Energy bounds for the spin-½ Heisenberg chain with correlated random bonds

An infinite chain has spins Sₙ of length ½ (ħ = 1). A bond of type A adds Sₙ·Sₙ₊₁ to H, and one of type B adds 0.25 Sₙ·Sₙ₊₁. The letters form a Markov chain: A follows A with probability 1/3, and follows B with probability 1/2. Bound the ground-state energy per site, e.

Bounds are rounded outwards (lower ones down, upper ones up). Gaps come from the printed bounds.

A and B have frequencies 3/7 and 4/7. Share each term equally among the windows of three spins that hold it. H is the sum of the windows' operators, so e is at least the mean of their lowest levels.

bonds | frequency | operator | lowest level
AA | 1/7 | 0.5 S₁·S₂ + 0.5 S₂·S₃ | −0.5
AB | 2/7 | 0.5 S₁·S₂ + 0.125 S₂·S₃ | −(5 + 2√13)/32 ≈ −0.3816
BA | 2/7 | 0.125 S₁·S₂ + 0.5 S₂·S₃ | −(5 + 2√13)/32 ≈ −0.3816
BB | 2/7 | 0.125 S₁·S₂ + 0.125 S₂·S₃ | −0.125

So e ≥ −0.3252.

On four spins equal shares give −0.3303. Shares may depend on the word, if they still add up along the chain. These optimized and rounded ones do better:

bonds | frequency | operator | lowest level
AAA | 1/21 | 0.35 S₁·S₂ + 0.3 S₂·S₃ + 0.35 S₃·S₄ | −(5 + √37)/20 ≈ −0.5541
AAB | 2/21 | 0.35 S₁·S₂ + 0.55 S₂·S₃ + 0.1 S₃·S₄ | −(10 + √103)/40 ≈ −0.5037
ABA | 1/7 | 0.1 S₁·S₂ + 0.05 S₂·S₃ + 0.1 S₃·S₄ | −(5 + 2√13)/80 ≈ −0.1526
ABB | 1/7 | 0.1 S₁·S₂ + 0.1 S₂·S₃ + 0.05 S₃·S₄ | −(5 + 2√7)/80 ≈ −0.1286
BAA | 2/21 | 0.1 S₁·S₂ + 0.55 S₂·S₃ + 0.35 S₃·S₄ | −(10 + √103)/40 ≈ −0.5037
BAB | 4/21 | 0.1 S₁·S₂ + 0.8 S₂·S₃ + 0.1 S₃·S₄ | −(5 + 2√13)/20 ≈ −0.6106
BBA | 1/7 | 0.05 S₁·S₂ + 0.1 S₂·S₃ + 0.1 S₃·S₄ | −(5 + 2√7)/80 ≈ −0.1286
BBB | 1/7 | 0.05 S₁·S₂ + 0.15 S₂·S₃ + 0.05 S₃·S₄ | −(5 + 2√7)/80 ≈ −0.1286

So e ≥ −0.3156.

From above, cut the chain into blocks in symmetrized ground states, so that cut bonds average to zero. For example, open blocks have ground energies −0.750 for A, −0.188 for B, −1.616 for AAA, −1.135 for AAB, −1.506 for ABA, −0.948 for ABB, −0.808 for BAB and −0.404 for BBB. Cuts chosen from left to right, each after seeing the bonds of the longest allowed block and the next bond, give e ≤ −0.263 for blocks of up to 2 spins, −0.286 for 4, −0.2903 for 6, −0.2917 for 8 and −0.2924 for 10.

In the optimized lower bounds below, each window may pass to the next any operator on their common spins, which can beat the shares printed above. A gap is the distance to −0.2924, as a fraction of |e| ≈ 0.2924.

spins | words | equal shares | gap | optimized | gap | time
3 | 4 | −0.3252 | 11% | −0.3252 | 11% | 0.1 s
4 | 8 | −0.3303 | 13% | −0.3154 | 7.9% | 0.4 s
5 | 16 | −0.314 | 7.4% | −0.30241 | 3.4% | 1 s
6 | 32 | −0.315 | 7.7% | −0.3003 | 2.7% | 6 s
7 | 64 | −0.309 | 5.7% | −0.2975 | 1.7% | 30 s

Hence −0.2975 ≤ e ≤ −0.2924. The lower bound comes from the optimized windows of seven spins in this table, by a separate certificate that is not printed. As an uncertified estimate, a matrix-product state on a typical sample of 1500 bonds has −0.295 per site.